Freezing one spin at a time: a lower bound for a 12-site piece of the triangular lattice in the Hubbard model

The sites, with one orbital each, lie on a triangular grid:

     1   2   3
   4   5   6   7
 8           9  10  11
                  12

The 19 nearest-neighbour bonds are 1–2–3, 4–5–6–7, 9–10–11–12, 1–4, 1–5, 2–5, 2–6, 3–6, 3–7, 4–8, 6–9, 7–9, 7–10 and 10–12. The Hamiltonian is H = −t Σ hᵢⱼ + U Σ nᵢ↑nᵢ↓, where hᵢⱼ = Σσ (c†ᵢσ cⱼσ + h.c.) hops along a bond. Here t = 1 and U = 6, so energies are in units of t.

We bound E₀, the lowest energy of this finite lattice model with 12 electrons, from below using only 12×12 matrices.

Bounds are rounded outwards (lower ones down, upper ones up), unless marked “about”. Gaps and percentages come from the printed numbers.

The one-electron levels are −3.652, −2.596, −1.760, −0.838, −0.223, 0.407, 0.785, 1, 1.272, 1.507, 2 and 2.098, so 12 free electrons close a shell below a gap of 0.378. Minimizing the one-body part and the interaction separately gives about −17.32. From above, the best determinant found, which breaks spin symmetry with |n↑ − n↓| up to 0.95, gives −4.520 and a Lanczos vector of spin 0 over 853,776 determinants gives E₀ ≤ −5.836, a correlation energy of 1.316.

Every multiplet has a state with six electrons of each spin. Write H = H↑ + H↓, where H↑ has the up spins' one-body terms and half of the interaction. The down electrons don't move in H↑ (a Falicov–Kimball model), so its minimum is found by freezing them on six sites, raising those by 3, and filling the lowest six levels. H↓ has the same minimum. There are 924 patterns, in 672 symmetry classes, and all were bounded in interval arithmetic in 0.03 s. These are the lowest eight and the highest two. A bond is cut if just one of its ends holds a frozen electron.

frozen on | equivalent patterns | bonds cut | moving electrons there | energy ≥
{2, 4, 6, 7, 10, 11} | 2 | 14 | 0.84 | −3.9301
{1, 2, 4, 6, 7, 10} | 1 | 13 | 0.82 | −3.8457
{1, 5, 6, 7, 10, 11} | 2 | 12 | 0.89 | −3.8097
{2, 4, 6, 7, 11, 12} | 1 | 14 | 0.84 | −3.7920
{2, 4, 5, 7, 9, 11} | 2 | 14 | 0.84 | −3.7843
{2, 4, 5, 7, 10, 11} | 2 | 13 | 0.89 | −3.7571
{2, 4, 5, 6, 7, 10} | 1 | 12 | 0.85 | −3.7550
{1, 3, 5, 6, 10, 11} | 2 | 13 | 0.84 | −3.7304
{4, 5, 8, 10, 11, 12} | 1 | 6 | 1.29 | −2.1979
{1, 4, 8, 10, 11, 12} | 1 | 5 | 1.43 | −2.0871

With {2, 4, 6, 7, 10, 11} frozen, the filled levels are −2.336, −1.413, −0.702, −0.235, −0.118 and 0.873, and the next is 2.677. No pattern cuts more than its 14 bonds. Before rounding, the filled levels add up to the table's first energy, so E₀ ≥ 2×(−3.9301) = −7.8602. That closes 82% of the distance from −17.32 to the upper bound and leaves 154% of the correlation energy.

Nothing yet makes the frozen and the moving electrons share one density, as the two spins do at Sᶻ = 0 in any multiplet. Adding Σ wᵢ(nᵢ↑ − nᵢ↓) to H↑ and subtracting it from H↓ leaves H unchanged, and keeps the halves mirror images. A moving electron now pays wᵢ and a frozen one −wᵢ. The table gives mean densities per spin and site for the pattern above, each rounded on its own, and tuned values of w, with w₁ = 0.

equivalent sites | frozen | moving | trial state | w
1 | 0 | 0.93 | 0.49 | 0
2 | 1 | 0.13 | 0.50 | −0.01
3 | 0 | 0.82 | 0.51 | 0.03
4 | 1 | 0.13 | 0.50 | −0.06
5 | 0 | 0.87 | 0.51 | −0.11
6 | 1 | 0.18 | 0.51 | −0.11
7 | 1 | 0.14 | 0.50 | −0.13
8 | 0 | 0.93 | 0.50 | 0.04
9 | 0 | 0.80 | 0.50 | 0
10 | 1 | 0.16 | 0.50 | −0.1
11, 12 | 1/2 | 0.46 | 0.49 | −0.02

lowest patterns now | bonds cut | filled levels' sum ≥ | Σw over the pattern | energy ≥
{2, 4, 5, 7, 9, 11} | 14 | −3.9575 | −0.33 | −3.6275
{1, 3, 5, 8, 9, 11} | 14 | −3.6860 | −0.06 | −3.6260
{1, 5, 7, 8, 9, 11} | 13 | −3.8455 | −0.22 | −3.6255
{1, 3, 5, 6, 8, 10} | 14 | −3.8727 | −0.25 | −3.6227
{2, 5, 7, 8, 9, 11} | 14 | −3.8517 | −0.23 | −3.6217
{1, 2, 4, 7, 9, 11} | 13 | −3.8413 | −0.22 | −3.6213

So E₀ ≥ 2×(−3.6275) = −7.2550, and the gap shrinks by 30%, to 108% of the correlation energy. For other U and electron numbers N the same steps give:

U | N | a lowest pattern at w = 0 | bonds cut | E₀ ≥ | with tuned w | E₀ ≤ (determinant)
−4 | 12 | {1, 3, 5, 8, 9, 11} | 14 | −33.885 | −33.450 | −31.304
0.5 | 12 | {2, 4, 5, 10, 11, 12} | 9 | −16.079 | −15.861 | −15.780
2 | 12 | {2, 4, 6, 7, 10, 11} | 14 | −12.837 | −12.305 | −11.190
4 | 12 | {2, 4, 6, 7, 10, 11} | 14 | −9.885 | −9.238 | −6.501
8 | 12 | {2, 4, 6, 7, 10, 11} | 14 | −6.425 | −5.947 | −3.443
16 | 12 | {2, 4, 6, 7, 10, 11} | 14 | −3.532 | −3.349 | −1.744
6 | 6 | {3, 4, 8} | 5 | −14.555 | −13.587 | −11.597
6 | 8 | {1, 3, 8, 9} | 10 | −13.987 | −13.501 | −10.784
6 | 10 | {1, 2, 6, 7, 11} | 12 | −11.651 | −11.434 | −8.543
6 | 14 | {1, 2, 5, 6, 7, 9, 10} | 7 | 0.206 | 1.301 | 4.401
6 | 16 | {1, 2, 3, 5, 6, 7, 9, 10} | 4 | 11.781 | 12.796 | 15.003
6 | 18 | {1, 2, 3, 4, 5, 6, 7, 9, 10} | 3 | 25.254 | 26.219 | 27.338